Young-diagram inequalities for an SU(3) strip with three sites, one triangle and two squares per cell

For each n ∈ ℤ, the sites aₙ, bₙ and cₙ have three states (colours), P swaps two sites, and

H = Σₙ [P(aₙ, bₙ) + P(bₙ, cₙ) + P(aₙ, cₙ) + P(bₙ, bₙ₊₁) + P(cₙ, aₙ₊₁) + P(cₙ, aₙ₊₂)].

Bound the ground-state energy per cell, e, in exact rationals.

Bounds and percentage ranges are rounded outwards (lower ends down, upper ends up). The gap and percentages come from the printed bounds.

Averaged over n, let x = ⟨P(aₙ, bₙ) + P(bₙ, cₙ)⟩/2, y = ⟨P(aₙ, cₙ)⟩, z = ⟨P(bₙ, bₙ₊₁)⟩, u = ⟨P(cₙ, aₙ₊₁)⟩ and v = ⟨P(cₙ, aₙ₊₂)⟩, so that e = 2x + y + z + u + v. A block here is two groups of sites, with one coupling inside each and one between them. The sum P(A) of all swaps in a group equals Σ(column − row) over the boxes of its Young diagram, which has at most three rows and is written by row lengths. The swaps across are P(A; B) = P(A ∪ B) − P(A) − P(B), and α⊗β → γ gives the diagrams of A, B and A ∪ B. A block's lowest level, averaged over its images under the lattice's symmetries, is a linear inequality on the means, and a linear program combines these.

Single bonds give x ≥ −1, y ≥ −1, z ≥ −1, u ≥ −1 and v ≥ −1, so e ≥ −2 − 1 − 1 − 1 − 1 = −6. Such blocks of three gain nothing in x, y, z, u and v alone.

Blocks of four sites:
- P(a₁, b₁, a₃; c₁) is least for [21]⊗[1] → [211], at −2 − 0 = −2, so x + y + v ≥ −2 (the last optimum had −3).
- P(b₁, a₂, b₃; b₂) is least for [21]⊗[1] → [211], at −2 − 0 = −2, so x + 2z ≥ −2 (was −3).
- P(b₁, a₂; c₁, b₂) is least for [11]⊗[2] → [211], at −2 + 1 − 1 = −2, tied with [2]⊗[11] → [211] and [2]⊗[2] → [22], so 2x + z + u ≥ −2 (was −4).
- P(c₁, c₂; a₂, a₃) is least for [11]⊗[2] → [211], at −2 + 1 − 1 = −2, tied with [2]⊗[11] → [211] and [2]⊗[2] → [22], so y + 2u + v ≥ −2 (was −4).
Then e = (3/4)(x + y + v) + (1/4)(x + 2z) + (1/2)(2x + z + u) + (1/4)(y + 2u + v) ≥ −3/2 − 1/2 − 1 − 1/2 = −7/2 = −3.5. An optimal point is x = −1/2, y = −1, z = −3/4, u = −1/4, v = −1/2.

Blocks of five sites:
- P(a₁, b₁, a₂, a₃; c₁) is least for [22]⊗[1] → [221], at −2 − 0 = −2, tied with [31]⊗[1] → [311], so x + y + u + v ≥ −2 (was −9/4).
- P(b₁, a₂, c₂, b₃; b₂) is least for [22]⊗[1] → [221], at −2 − 0 = −2, tied with [31]⊗[1] → [311], so x + z ≥ −1 (was −5/4).
Then e = (x + y + u + v) + (x + z) ≥ −2 − 1 = −3. An optimal point is x = 0, y = −1, z = −1, u = 0, v = −1. Such blocks of six gain nothing in x, y, z, u and v alone.

All two-group blocks of up to six among nine consecutive sites (ordered a₁, b₁, c₁, a₂, …), with 16 unknowns, stay at −3.

From above, take products of antisymmetrized blocks. A swap is −1 inside one, and between blocks its mean is the chance of equal colours. Periods of 1, 2, 3 and 4 cells were searched.
- Single sites, repeated every two cells: give colour 1 to a₁, a₂, colour 2 to b₁, c₂ and colour 3 to c₁, b₂. Then x = 0, y = 0, z = 0, u = 0 and v = 0, so e ≤ 0.
- Pairs, repeated every two cells: antisymmetrize a₁b₁ in colours {1, 2} and b₂c₂ in colours {2, 3}; give colour 1 to a₂ and colour 3 to c₁. Then x = (−2×1 + 2×0)/4 = −1/2, y = 0, z = 1/4, u = (0 + 1/4)/2 = 1/8 and v = 0, so e ≤ −5/8 = −0.625.
- Up to three sites, repeated every cell: antisymmetrize a₁b₁c₁ in a singlet. Then x = −1, y = −1, z = 1/3, u = 1/3 and v = 1/3, so e ≤ −2.

Numerically, weighted clusters of 9 sites certify e ≥ −2.739 (0.8 s for the best cluster tried), and a matrix-product state of bond dimension 32 certifies e ≤ −2.512 (6 s). The gap between the rational bounds −3 and −2 is 1.00, about 22% of the best upper bound's depth below the infinite-temperature energy of 2. By the numerical bounds, the rational lower bound's own error is 26 to 49% of that gap.

The matrix-product state has x = −0.836, y = −0.854, z = −0.006, u = −0.079 and v = 0.098 (uncertified). Its excess over −3, which includes its own error, is the sum of each inequality's slack times its multiplier:

inequality | slack | multiplier | product
x + y + u + v ≥ −2 | 0.329 | 1 | 0.329
x + z ≥ −1 | 0.158 | 1 | 0.158

These products, from the rounded means, add up to 0.487.

With coupling J on the v bonds, e = 2x + y + z + u + Jv. The inequalities above give:

J | optimal x, y, z, u, v | e ≥
0 to 1 | −1/2, −1, −1/2, −1/2, 0 | −3
1 to 4 | 0, −1, −1, 0, −1 | −2 − J